Raising a lower bound with dressed operators: 5 electrons in 4 orbitals of ClO at 1.54 Å

ClO, with its nuclei 1.54 Å apart along z. We keep 5 electrons in 4 localized ROHF/cc-pVTZ orbitals of the doublet, and freeze the other 20. Filled in the mean field: 1 = σ(Cl–O), 2 = px(Cl). Half filled: 3 = py(O). Empty: 4 = σ*(Cl–O).

Let a_p and b_p remove an up and a down electron from orbital p, and E_pq = a_p†a_q + b_p†b_q. Then H = Σ h_pq E_pq + ½ Σ (pq|rs) (E_pq E_rs − δ_qr E_ps) is defined by these rounded integrals, with h_pq = h_qp and (pq|rs) = (qp|rs) = (rs|pq). Any others are set to zero. That can drop small repulsion integrals, apart from their mean field, which we add to h. With that and the rounding, this H is only a model of the active space. Energies are in millihartree.
h11 = −3244, h22 = −2200, h33 = −2397, h44 = −2151, h14 = 102
(11|11) = 787, (11|22) = 424, (11|33) = 595, (11|44) = 623, (22|22) = 541, (22|33) = 320, (22|44) = 427, (33|33) = 710, (33|44) = 526, (44|44) = 561
(12|12) = 17, (13|13) = 34, (14|14) = 163, (23|23) = 4, (24|24) = 24, (34|34) = 26
(11|14) = −98, (22|14) = 81, (33|14) = −160, (44|14) = −61
(12|24) = 19, (13|34) = −26

E₀ is the lowest energy of this finite-basis H for 5 electrons with total spin 1/2. ⟨H⟩ is linear in the moments γ_pq = ⟨E_pq⟩ and Γ(pq|rs) = ⟨E_pq E_rs⟩ − δ_qr γ_ps, the spin-free one- and two-electron reduced density matrices (RDMs). As H is real, we can take the state to be real, with γ_pq = γ_qp and Γ(pq|rs) = Γ(rs|pq) = Γ(qp|sr). Minimizing ⟨H⟩ over all values of the moments that meet a chosen set of necessary conditions is a semidefinite program, and gives a lower bound (the variational 2-RDM method, or bootstrap).

Our operators are the excitations E_pq, the triplet excitations M_pq = √6 b_p†a_q, the singlet pairs S_pq = b_q a_p + b_p a_q, the triplet pairs T_pq = √6 a_q a_p, the hole pairs S† and T†, and c_p = √2 a_p and c†. The square roots only clear fractions. Averaging a state over all directions of its spin leaves γ and Γ unchanged, so we always do so, for trial states too. Then γ and Γ determine the averages of our operators' products, through ⟨a_p†a_q⟩ = γ_pq/2, ⟨a_p†b_r†b_s a_q⟩ = [2Γ(pq|rs) + Γ(ps|rq)]/6 and ⟨a_p†a_r†a_s a_q⟩ = [Γ(pq|rs) − Γ(ps|rq)]/6, and the same with a and b exchanged.

The N-representability conditions that we impose are:
- Sum rules, two for the number of electrons and one for the total spin: Σ γ_pp = 5, Σ_r Γ(pq|rr) = 4γ_pq and Σ Γ(pq|qp) = −4.
- The square O†O has ⟨O†O⟩ ≥ 0 for every real combination O of the operators in a chosen basis, so that their moment matrix ⟨A†B⟩ is positive semidefinite. It has a block for each type of operator, and the constant 1 counts as type E. Complete blocks give the P (S, T), Q (S†, T†) and G (E, M) conditions.

For a cubic operator O, the three-body terms cancel in the anticommutator {O†, O} = O†O + OO†, which we take as its square. So ⟨{O†, O}⟩ ≥ 0 is one more condition on the same moments (Erdahl). Cubic operators in the basis get blocks of their own, with entries ⟨{A†, B}⟩. The blocks Ec and Ma hold the products E_pq c_r (spin 1/2) and M_pq a_r (spin 3/2), and if complete they give the T2 condition. Sc and Ta hold S_pq c_r (spin 1/2) and T_pq a_r (spin 3/2), and give T1. Not all are independent, as S_pq c_r + S_qr c_p + S_rp c_q = 0.

This H is small enough to diagonalize, so we do that first. To make a trial state, we take the main kets of the exact lowest state, and optimize and round their amplitudes. This trial state, which we don't normalize, gives an upper bound. In its kets, pq creates the singlet pair a_p†b_q† + a_q†b_p†, pp creates a_p†b_p†, and a lone p creates a_p†.
ψ = 500|11 22 3⟩ − 45|22 44 3⟩ − 18|22 34 1⟩ − 11|11 44 3⟩ − 8|14 22 3⟩
Its energy is U ≈ −8519.459, and its correlation energy, counted from its first ket, is 16.5. The orbitals hold 1.98, 2.00, 1.00 and 0.02 electrons. By the gap we mean U minus the lower bound, and by a gain or loss a rise or fall of the lower bound. We also use E₀ to judge our progress and decide when to stop.

We start with every linear and quadratic operator in the basis. The bound is then −8520.589.

The solver's cost grows with the size of the moment matrix, so here we add dressed operators: fixed combinations of up to 4 terms, each of which takes only one row. To find candidates, we take the matrix that each cubic block would have if it were complete, as 1 − θ times its value at the minimizer plus θ times its value in ψ. We search it for small submatrices with a negative eigenvalue, and round the lowest eigenvectors of the most promising. There are three ways to use each: imposing only its own square, adding it to the basis as one operator, so that it can mix with the others in its block, and adding each of its terms separately. Each way includes the one before. At each step we try each candidate as one operator, and keep the one that gains most. Afterwards we compare the three ways for the winner and a random sample of the others. Choices are made before rounding, and ties or very near ties are broken arbitrarily. Gains, losses and computed bounds follow from the rounded gaps, so a very small gain or loss shows as zero. Moments, matrix entries, weights and other diagnostics are each rounded from unrounded values, so they can disagree in the last digits, or show as zero when small. Numbers are computed in floating point unless they are called proved. Proved bounds are rounded outwards, and the windows between them come from the printed numbers, as do percentages. By the minimizer we mean the optimal moments, taken near their analytic centre if they aren't unique.

The dual solution is a certificate: it writes ⟨H⟩ as the bound plus nonnegative terms, such as weighted squares. A term's slack is its value in ψ, so the slacks add up to the gap and show where the bound, or ψ, falls short. In a tight certificate, an operator's square can therefore have a large weight only if the operator nearly annihilates ψ. A certificate's split into squares isn't unique, so squares that we quote in different places can come from different splits. If a square averages to −v at the minimizer, forcing it up to zero should raise the bound by about kv²/2, where k is its stiffness. A new operator often gains more than that, since it allows other squares too. One extra solve gives the stiffness of every square: 1/k = gᵀ(∇²Φ)⁻¹g, where g is the gradient of that average with respect to the independent moments, and Φ = −μ Σ log det is the interior-point solver's barrier, summed over the blocks and scalar inequalities, at the central path's point with μ = gap/200.

Step 1. The gap is 1.130. We try 11 candidates, and show 4.
Slack in each block or other part of the certificate, leaving out any that rounds to zero: E 0.21, M 0.58, S† 0.23, T† 0.11.
Terms with most slack, taking at most one from each block: the square of M14 + 0.64 M44 + 0.31 M11 − 0.09 M41 + … with weight 89 has 0.38; the square of S13† − 0.08 S34† with weight 27 has 0.22.
The minimizer has Γ(34|43) = −0.012 (−0.007 in ψ; coefficient 26 in ⟨H⟩, counting every term with this moment) and Γ(13|34) = 0.081 (0.056 in ψ; coefficient −52 in ⟨H⟩). For A = E31c4, B = E34c1, C = E31c1 and D = E34c4,
⟨{A†, A}⟩ = 2γ33 + Γ(11|44) + 2Γ(13|31) − Γ(33|44) = −0.001
⟨{A†, B}⟩ = −γ33 − Γ(13|31) + Γ(14|41) − Γ(34|43) = 0.001, ⟨{B†, B}⟩ = 2γ33 − Γ(11|33) + Γ(11|44) + 2Γ(34|43) = 0.000
⟨{A†, C}⟩ = Γ(11|14) − Γ(13|34) − Γ(14|33) = −0.08, ⟨{B†, C}⟩ = Γ(11|14) + Γ(13|34) = 0.09, ⟨{C†, C}⟩ = γ33 + Γ(11|11) − Γ(11|33) = 1.00
⟨{A†, D}⟩ = Γ(13|34) + Γ(14|44) = 0.08, ⟨{B†, D}⟩ = −Γ(13|34) − Γ(14|33) + Γ(14|44) = −0.09, ⟨{C†, D}⟩ = Γ(14|14) = −0.18, ⟨{D†, D}⟩ = γ33 − Γ(33|44) + Γ(44|44) = 1.00
So O = A − B + 0.1C − 0.1D has ⟨{O†, O}⟩ = −0.047, against 0.0029 in ψ.
θ | O | ⟨{O†, O}⟩ | in ψ | k | kv²/2 | gain from its square | as one operator | as separate terms
0 | E31c4 − E34c1 + 0.1 E31c1 − 0.1 E34c4 | −0.047 | 0.0029 | 2300 | 2.5 | 0.887 | 0.887 | 0.903
0.7 | M11a3 − 0.9 M43a4 − 0.04 M13a4 + 0.04 M41a3 | −0.013 | 0.0005 | 7200 | 0.61 | 0.361 | 0.361 | 0.366
0.7 | M11a3 − 0.02 M13a4 + 0.02 M41a3 | −0.0037 | 0.00002 | 8700 | 0.060 | 0.054 | 0.054 | 0.060
0.7 | S44c1 + 0.6 S33c1 + 0.02 S22c1 | −0.016 | <0.0001 | 3100 | 0.40 | 0.075 | 0.075 | 0.126
We keep E31c4 − E34c1 + 0.1 E31c1 − 0.1 E34c4. To see why E34c1 and E31c1 go together, note that E34c1|22 34 1⟩ = −2 E31c1|11 22 3⟩ and E34c1|14 22 3⟩ = E31c1|11 22 3⟩. In ψ, |22 34 1⟩, |14 22 3⟩ and |11 22 3⟩ have amplitudes −18, −8 and 500, so they cancel in E34c1 − 0.056 E31c1. Its square averages to 0.0035 in ψ, against 0.0072 for E34c1 alone.

Step 2. The gap is 0.243. We try 10 candidates, and show 4.
Slack by part: E 0.018, M 0.062, S 0.002, S† 0.080, Ec 0.081.
Terms with most slack: the square of E31c4 − E34c1 + 0.1 E31c1 − 0.1 E34c4 with weight 28 has 0.08; the square of M14 + 0.16 M44 − 0.09 M11 − 0.09 M41 + … with weight 197 has 0.06.
The minimizer has Γ(13|31) = −0.997 (−0.989 in ψ; coefficient 34 in ⟨H⟩). For A = S13c4 and B = S44c3,
⟨{A†, A}⟩ = 4 − 2γ11 − 2γ33 − 2γ44 + 2Γ(11|33) + Γ(11|44) + 2Γ(13|31) + Γ(33|44) = −0.007
⟨{A†, B}⟩ = 2γ14 − 2Γ(13|34) − 2Γ(14|33) − 2Γ(14|44) = −0.12, ⟨{B†, B}⟩ = 8 − 4γ33 − 8γ44 + 4Γ(33|44) + 4Γ(44|44) = 4.00
So O = A + 0.03B has ⟨{O†, O}⟩ = −0.011, against 0.0032 in ψ.
θ | O | ⟨{O†, O}⟩ | in ψ | k | kv²/2 | gain from its square | as one operator | as separate terms
0.7 | M43a4 − 0.01 M41a3 | −0.017 | 0.0008 | 430 | 0.062 | 0.023 | 0.023 | 0.023
0 | M41a4 + 0.04 M33a4 | −0.0033 | 0.0032 | 5000 | 0.027 | 0.008 | 0.008 | 0.008
0.7 | S13c4 − 0.8 S14c3 + 0.03 S44c3 | −0.030 | 0.0043 | 63 | 0.028 | 0.012 | 0.012 | 0.012
0 | S13c4 + 0.03 S44c3 | −0.011 | 0.0032 | 420 | 0.025 | 0.010 | 0.010 | 0.010
We keep M43a4 − 0.01 M41a3. Note that M43a4|14 22 3⟩ = −M41a3|11 22 3⟩. These kets have amplitudes −8 and 500 in ψ, so they cancel in M43a4 − 0.016 M41a3. Its square averages to 0.00063 in ψ, against 0.0015 for M43a4 alone.

Step 3. The gap is 0.220. We try 11 candidates, and show 6.
The minimizer has Γ(34|43) = −0.0092 (−0.0073 in ψ; coefficient 26 in ⟨H⟩) and Γ(44|44) = 0.0186 (0.0170 in ψ). For A = E43c4, B = E44c3 and C = E13c4,
⟨{A†, A}⟩ = 2γ44 + Γ(33|44) + 2Γ(34|43) − Γ(44|44) = 0.0217
⟨{A†, B}⟩ = −γ44 − Γ(44|44) = −0.0379, ⟨{B†, B}⟩ = 2γ44 + 2Γ(44|44) = 0.076
⟨{A†, C}⟩ = 2γ14 + 2Γ(13|34) − Γ(14|44) = 0.131, ⟨{B†, C}⟩ = −γ14 − Γ(13|34) − Γ(14|44) = −0.065, ⟨{C†, C}⟩ = 2γ11 − Γ(11|44) + 2Γ(13|31) + Γ(33|44) = 2.00
So O = A + 0.4B − 0.05C has ⟨{O†, O}⟩ = −0.0020, against 0.0032 in ψ.
θ | O | ⟨{O†, O}⟩ | in ψ | k | kv²/2 | gain from its square | as one operator | as separate terms
0 | E43c4 + 0.4 E44c3 − 0.05 E13c4 | −0.0020 | 0.0032 | 660 | 0.001 | 0.001 | 0.001 | 0.002
0 | M11a3 − 0.02 M13a4 + 0.02 M41a3 | −0.0031 | 0.00002 | 1200 | 0.006 | 0.035 | 0.058 | 0.092
0 | M11a3 + 0.02 M41a3 | −0.0019 | 0.0010 | 1200 | 0.002 | 0.004 | 0.015 | 0.016
0 | S34c1 − 0.4 S14c3 + 0.03 S11c3 − 0.03 S44c3 | −0.0042 | 0.0016 | 350 | 0.003 | 0.004 | 0.004 | 0.006
0 | S11c4 − 0.3 S22c4 | −0.0017 | 0.00089 | 21000 | 0.030 | 0.013 | 0.013 | 0.013
0 | S44c2 + 0.9 S33c2 + 0.09 S11c2 | −0.0046 | 0 | 880 | 0.009 | 0.012 | 0.012 | 0.012
We keep M11a3 − 0.02 M13a4 + 0.02 M41a3. Note that M11a3|22 34 1⟩ = M41a3|11 22 3⟩ and M11a3|14 22 3⟩ = −M41a3|11 22 3⟩. In ψ, |22 34 1⟩, |14 22 3⟩ and |11 22 3⟩ have amplitudes −18, −8 and 500, so they cancel in M11a3 + 0.02 M41a3. Its square averages to 0.0010 in ψ, against 0.0024 for M11a3 alone.

Step 4. The gap is 0.162. We try 6 candidates, and show 4.
Slack by part: E 0.009, M 0.067, S 0.002, S† 0.006, Ec 0.061, Ma 0.017.
Terms with most slack: the square of E31c4 − E34c1 + 0.1 E31c1 − 0.1 E34c4 with weight 21 has 0.061; the square of M14 − 0.09 M41 + 0.08 M44 + 0.04 M33 + … with weight 196 has 0.048; the square of M43a4 − 0.95 M11a3 − 0.03 M41a3 + … with weight 30 has 0.017.
The minimizer has Γ(33|44) = 0.0200 (0.0189 in ψ) and Γ(44|44) = 0.01724 (0.01699 in ψ). For A = M43a4, B = M13a4 and C = M41a3,
⟨{A†, A}⟩ = 3γ44 − Γ(33|44) − 2Γ(34|43) − 3Γ(44|44) = 0.0011
⟨{A†, B}⟩ = 3γ14 − Γ(13|34) − 2Γ(14|33) − 3Γ(14|44) = −0.059, ⟨{B†, B}⟩ = 3γ11 − 2Γ(11|33) − 2Γ(11|44) − Γ(13|31) − Γ(14|41) + Γ(33|44) − Γ(34|43) = 2.99
⟨{A†, C}⟩ = Γ(13|34) − Γ(14|33) + 3Γ(14|44) = 0.058, ⟨{B†, C}⟩ = 3Γ(14|14) = −0.53, ⟨{C†, C}⟩ = 3γ44 + Γ(11|33) − 2Γ(11|44) − Γ(13|31) − Γ(14|41) − 2Γ(33|44) − Γ(34|43) = 2.99
So O = A + 0.02B − 0.02C has ⟨{O†, O}⟩ = −0.00076, against 0.00020 in ψ.
θ | O | ⟨{O†, O}⟩ | in ψ | k | kv²/2 | gain from its square | as one operator | as separate terms
0 | M43a4 + 0.02 M13a4 − 0.02 M41a3 | −0.00076 | 0.00020 | 46000 | 0.013 | 0.013 | 0.034 | 0.034
0.7 | M43a4 + 0.015 M13a4 − 0.015 M41a3 | −0.00087 | 0.000001 | 75000 | 0.028 | 0.018 | 0.034 | 0.034
0.7 | S44c1 + 0.7 S33c1 + 0.02 S22c1 | −0.0014 | 0.00003 | 9600 | 0.009 | 0.006 | 0.006 | 0.007
0 | S44c2 + 0.7 S33c2 + 0.09 S11c2 | −0.0017 | 0 | 6100 | 0.009 | 0.006 | 0.006 | 0.007
We keep M43a4 + 0.015 M13a4 − 0.015 M41a3.

Step 5. The gap is 0.128. We try 8 candidates, and show 5.
The minimizer has Γ(24|24) = −0.052 (−0.044 in ψ; coefficient 24 in ⟨H⟩). For A = S44c1, B = S33c1 and C = S22c1,
⟨{A†, A}⟩ = 8 − 4γ11 − 8γ44 + 4Γ(11|44) + 4Γ(44|44) = 0.00503
⟨{A†, B}⟩ = 4Γ(34|34) = −0.00056, ⟨{B†, B}⟩ = 8 − 4γ11 − 8γ33 + 4Γ(11|33) + 4Γ(33|33) = 0.0009
⟨{A†, C}⟩ = 4Γ(24|24) = −0.207, ⟨{B†, C}⟩ = 4Γ(23|23) = 0, ⟨{C†, C}⟩ = 8 − 4γ11 − 8γ22 + 4Γ(11|22) + 4Γ(22|22) = 7.92
So O = A + 0.4B + 0.03C has ⟨{O†, O}⟩ = −0.00057, against 0.00051 in ψ.
θ | O | ⟨{O†, O}⟩ | in ψ | k | kv²/2 | gain from its square | as one operator | as separate terms
0.7 | M12a4 + 0.09 M41a2 − 0.04 M11a2 + 0.036 M32a3 | −0.00053 | 0.00013 | 40000 | 0.006 | 0.011 | 0.011 | 0.012
0.7 | M12a4 + 0.09 M41a2 + 0.036 M32a3 | −0.00050 | 0.00013 | 41000 | 0.005 | 0.010 | 0.010 | 0.011
0 | S44c1 + 0.026 S22c1 | −0.00036 | 0.00013 | 41000 | 0.003 | 0.003 | 0.003 | 0.003
0.7 | S44c2 + 0.4 S33c2 + 0.09 S11c2 | −0.00063 | 0 | 18000 | 0.004 | 0.005 | 0.005 | 0.006
0 | S44c1 + 0.4 S33c1 + 0.03 S22c1 | −0.00057 | 0.00051 | 28000 | 0.005 | 0.004 | 0.004 | 0.007
We keep M12a4 + 0.09 M41a2 − 0.04 M11a2 + 0.036 M32a3. Note that M12a4|22 44 3⟩ = M41a2|11 22 3⟩. These kets have amplitudes −45 and 500 in ψ, so they cancel in M12a4 + 0.09 M41a2. Its square averages to 0.0039 in ψ, against 0.052 for M12a4 alone.

Step 6. The gap is 0.117. We try 5 candidates, and show 4.
Terms with most slack: the square of E31c4 − E34c1 + 0.1 E31c1 − 0.1 E34c4 with weight 22 has 0.063; the square of M14 − 0.09 M41 + 0.08 M44 + 0.04 M33 + … with weight 155 has 0.025.
The minimizer has Γ(24|24) = −0.051 (−0.044 in ψ; coefficient 24 in ⟨H⟩). For A = S44c1, B = S33c1 and C = S22c1,
⟨{A†, A}⟩ = 8 − 4γ11 − 8γ44 + 4Γ(11|44) + 4Γ(44|44) = 0.00490
⟨{A†, B}⟩ = 4Γ(34|34) = −0.00071, ⟨{B†, B}⟩ = 8 − 4γ11 − 8γ33 + 4Γ(11|33) + 4Γ(33|33) = 0.0014
⟨{A†, C}⟩ = 4Γ(24|24) = −0.202, ⟨{B†, C}⟩ = 4Γ(23|23) = 0, ⟨{C†, C}⟩ = 8 − 4γ11 − 8γ22 + 4Γ(11|22) + 4Γ(22|22) = 7.92
So O = A + 0.4B + 0.025C has ⟨{O†, O}⟩ = −0.00059, against 0.000076 in ψ.
θ | O | ⟨{O†, O}⟩ | in ψ | k | kv²/2 | gain from its square | as one operator | as separate terms
0 | M12a4 − 0.1 M11a2 + 0.088 M41a2 + 0.038 M32a3 | −0.000040 | 0.00019 | 1200000 | 0.001 | 0.001 | 0.001 | 0.001
0 | S44c1 + 0.026 S22c1 | −0.00025 | 0.00013 | 29000 | 0.001 | 0.001 | 0.001 | 0.001
0 | S44c1 + 0.4 S33c1 + 0.025 S22c1 | −0.00059 | 0.000076 | 55000 | 0.010 | 0.004 | 0.004 | 0.005
0.7 | S44c1 + 0.4 S33c1 + 0.023 S22c1 | −0.00054 | 0.000012 | 59000 | 0.009 | 0.004 | 0.004 | 0.005
We keep S44c1 + 0.4 S33c1 + 0.025 S22c1. Note that S44c1|11 44 3⟩ = S22c1|11 22 3⟩. These kets have amplitudes −11 and 500 in ψ, so they cancel in S44c1 + 0.022 S22c1. Its square averages to 0.000004 in ψ, against 0.0038 for S44c1 alone.

Step 7. The gap is 0.113. We try 6 candidates, and show 5.
Slack by part: E 0.006, M 0.036, S† 0.005, Ec 0.060, Ma 0.006.
The minimizer has Γ(12|12) = 0.0044 (0.0039 in ψ; coefficient 17 in ⟨H⟩). For A = S11c4 and B = S22c4,
⟨{A†, A}⟩ = 8 − 8γ11 − 4γ44 + 4Γ(11|11) + 4Γ(11|44) = 0.00439
⟨{A†, B}⟩ = 4Γ(12|12) = 0.01779, ⟨{B†, B}⟩ = 8 − 8γ22 − 4γ44 + 4Γ(22|22) + 4Γ(22|44) = 0.0700
So O = A − 0.25B has ⟨{O†, O}⟩ = −0.00013, against 0.00048 in ψ.
θ | O | ⟨{O†, O}⟩ | in ψ | k | kv²/2 | gain from its square | as one operator | as separate terms
0 | S44c1 + 0.9 S11c4 − 0.2 S22c4 + 0.03 S22c1 | −0.00088 | 0.00080 | 9300 | 0.004 | 0.002 | 0.003 | 0.007
0.7 | S44c1 + 0.3 S11c4 − 0.08 S22c4 + 0.023 S22c1 | −0.00042 | 0.000062 | 21000 | 0.002 | 0.001 | 0.001 | 0.007
0.7 | S44c1 + 0.023 S22c1 | −0.00017 | 0.000012 | 26000 | <0.001 | 0.000 | 0.001 | 0.001
0 | S11c4 − 0.25 S22c4 | −0.00013 | 0.00048 | 74000 | 0.001 | 0.001 | 0.006 | 0.006
0 | S44c1 + 0.1 S11c4 + 0.025 S22c1 | −0.00025 | 0.00011 | 25000 | 0.001 | 0.000 | 0.001 | 0.001
We keep S11c4 − 0.25 S22c4. Since S22c4 takes an electron from the nearly empty σ*(Cl–O), and its adjoint puts an electron into the nearly full px(Cl), both nearly annihilate ψ, and its square averages to only 0.072 there.

Step 8. The gap is 0.107. We try 4 candidates.
The minimizer has Γ(22|44) = 0.0352 (0.0359 in ψ) and Γ(14|41) = −0.00314 (−0.00287 in ψ; coefficient 163 in ⟨H⟩). For A = S14c2 and B = S44c2,
⟨{A†, A}⟩ = 4 − 2γ11 − 2γ22 − 2γ44 + Γ(11|22) + 2Γ(11|44) + 2Γ(14|41) + Γ(22|44) = 0.000034
⟨{A†, B}⟩ = −4γ14 + 2Γ(14|22) + 4Γ(14|44) = −0.00220, ⟨{B†, B}⟩ = 8 − 4γ22 − 8γ44 + 4Γ(22|44) + 4Γ(44|44) = 0.063
So O = A + 0.03B has ⟨{O†, O}⟩ = −0.000041, against 0.0000039 in ψ.
θ | O | ⟨{O†, O}⟩ | in ψ | k | kv²/2 | gain from its square | as one operator | as separate terms
0 | S44c1 + 0.025 S22c1 | −0.000041 | 0.000076 | 21000 | <0.001 | 0.000 | 0.001 | 0.001
0 | S44c1 + 0.6 S11c4 − 0.15 S22c4 + 0.025 S22c1 | −0.00019 | 0.00024 | 18000 | <0.001 | 0.001 | 0.001 | 0.001
0 | S14c2 + 0.3 S44c2 + 0.025 S11c2 | −0.000078 | 0 | 160000 | <0.001 | 0.001 | 0.001 | 0.001
0 | S14c2 + 0.03 S44c2 | −0.000041 | 0.0000039 | 120000 | <0.001 | 0.001 | 0.001 | 0.001
We keep S14c2 + 0.3 S44c2 + 0.025 S11c2. Since S44c2 takes an electron from the nearly empty σ*(Cl–O), and its adjoint puts an electron into the nearly full px(Cl), both nearly annihilate ψ, and its square averages to only 0.064 there.

Step 9. The gap is 0.106. We try 6 candidates, and show 5.
The minimizer has γ14 = 0.0054 (0.0036 in ψ; coefficient 204 in ⟨H⟩). For A = S14c2, B = S44c2, C = S33c2 and D = S11c2,
⟨{A†, A}⟩ = 4 − 2γ11 − 2γ22 − 2γ44 + Γ(11|22) + 2Γ(11|44) + 2Γ(14|41) + Γ(22|44) = 0.000112
⟨{A†, B}⟩ = −4γ14 + 2Γ(14|22) + 4Γ(14|44) = −0.002241, ⟨{B†, B}⟩ = 8 − 4γ22 − 8γ44 + 4Γ(22|44) + 4Γ(44|44) = 0.06298
⟨{A†, C}⟩ = 4Γ(13|43) = −0.000008, ⟨{B†, C}⟩ = 4Γ(34|34) = 0.00034, ⟨{C†, C}⟩ = 8 − 4γ22 − 8γ33 + 4Γ(22|33) + 4Γ(33|33) = 0.00052
⟨{A†, D}⟩ = −4γ14 + 4Γ(11|14) + 2Γ(14|22) = 0.02351, ⟨{B†, D}⟩ = 4Γ(14|14) = −0.70389, ⟨{C†, D}⟩ = 4Γ(13|13) = −0.0002, ⟨{D†, D}⟩ = 8 − 8γ11 − 4γ22 + 4Γ(11|11) + 4Γ(11|22) = 7.916
So O = A + 0.6B − 0.3C + 0.05D has ⟨{O†, O}⟩ = −0.000062, against 0.000032 in ψ.
θ | O | ⟨{O†, O}⟩ | in ψ | k | kv²/2 | gain from its square | as one operator | as separate terms
0 | S44c1 + 0.025 S22c1 | −0.00013 | 0.000076 | 24000 | <0.001 | 0.000 | 0.002 | 0.002
0 | S44c1 − 0.3 S33c1 + 0.025 S22c1 | −0.00025 | 0.000076 | 8100 | <0.001 | 0.000 | 0.002 | 0.002
0.7 | S44c1 − 0.3 S33c1 + 0.023 S22c1 | −0.00022 | 0.000012 | 8100 | <0.001 | 0.000 | 0.002 | 0.002
0 | S44c1 + 0.5 S11c4 − 0.1 S22c4 + 0.025 S22c1 | −0.00028 | 0.00017 | 22000 | 0.001 | 0.001 | 0.002 | 0.002
0 | S14c2 + 0.6 S44c2 − 0.3 S33c2 + 0.05 S11c2 | −0.000062 | 0.000032 | 48000 | <0.001 | 0.000 | 0.000 | 0.001
We keep S44c1 + 0.025 S22c1.

Step 10. The gap is 0.104. We try 2 candidates.
The minimizer has Γ(11|14) = 0.0062 (0.0040 in ψ; coefficient −196 in ⟨H⟩) and Γ(24|24) = −0.049 (−0.044 in ψ; coefficient 24 in ⟨H⟩). For A = E21c4, B = E24c1, C = E21c1 and D = E41c2,
⟨{A†, A}⟩ = 2γ22 + Γ(11|44) + 2Γ(12|21) − Γ(22|44) = 0.004342
⟨{A†, B}⟩ = −γ22 − Γ(12|21) + Γ(14|41) − Γ(24|42) = −0.003111, ⟨{B†, B}⟩ = 2γ22 − Γ(11|22) + Γ(11|44) + 2Γ(24|42) = 0.004337
⟨{A†, C}⟩ = Γ(11|14) − Γ(12|24) − Γ(14|22) = 0.00063, ⟨{B†, C}⟩ = Γ(11|14) + Γ(12|24) = 0.00063, ⟨{C†, C}⟩ = γ22 + Γ(11|11) − Γ(11|22) = 0.0168
⟨{A†, D}⟩ = −Γ(24|24) = 0.0495, ⟨{B†, D}⟩ = −Γ(24|24) = 0.0495, ⟨{C†, D}⟩ = −2Γ(12|42) = 0.000, ⟨{D†, D}⟩ = 2γ44 + Γ(11|22) + 2Γ(14|41) − Γ(22|44) = 3.96
So O = A + B − 0.1C − 0.025D has ⟨{O†, O}⟩ = −0.00010, against 0.000094 in ψ.
θ | O | ⟨{O†, O}⟩ | in ψ | k | kv²/2 | gain from its square | as one operator | as separate terms
0 | E21c4 + E24c1 − 0.1 E21c1 − 0.025 E41c2 | −0.00010 | 0.000094 | 1300000 | 0.007 | 0.006 | 0.006 | 0.008
0 | S34c1 − 0.6 S13c4 − 0.042 S44c3 + 0.04 S11c3 | −0.00018 | 0.0019 | 43000 | 0.001 | 0.001 | 0.001 | 0.001
We keep E21c4 + E24c1 − 0.1 E21c1 − 0.025 E41c2.

With 10 dressed operators, the bound is −8519.557 and the gap is 0.098. We stop here to keep the program small. The operators' squares alone would leave a gap of 0.113, and their separate terms (24 operators) would leave 0.093.
For comparison, a greedy search with up to 10 plain operators picks these, with the gap after each: E31c1, E31c4, E34c1 and E34c4 → 0.227; M43a4 → 0.213; M11a3, M13a4 and M41a3 → 0.126; S22c1 and S44c1 → 0.119.

Completing every cubic block would leave a gap of 0.005.

The sum-of-squares certificate for the conditions that we chose, rounded to rational numbers and verified in exact arithmetic, proves E₀ ≥ −8519.557. These are some of its main squares:
weight | operator | slack
225 | M14 − 0.09 M41 + 0.04 M44 + 0.04 M33 + … | 0.032
144 | S14† − 0.06 S33† + 0.04 S11† + 0.04 S22† + … | 0.0001
118 | E14 + 0.76 E22 + 0.75 E44 − 3.02 + … | 0.0003
111 | S22† + 0.07 S11† + 0.03 S44† + … | 0.002
66 | S24† + 0.95 S12† | 0
33 | S11† + 0.27 S33† + 0.09 S44† | 0.0001

With the trial state, we have proved −8519.557 ≤ E₀ ≤ −8519.458, a window of 0.099, or 0.60% of ψ's correlation energy. Our earlier diagonalization gave E₀ ≈ −8519.463, so the lower bound is off by 0.094 and the upper by 0.005.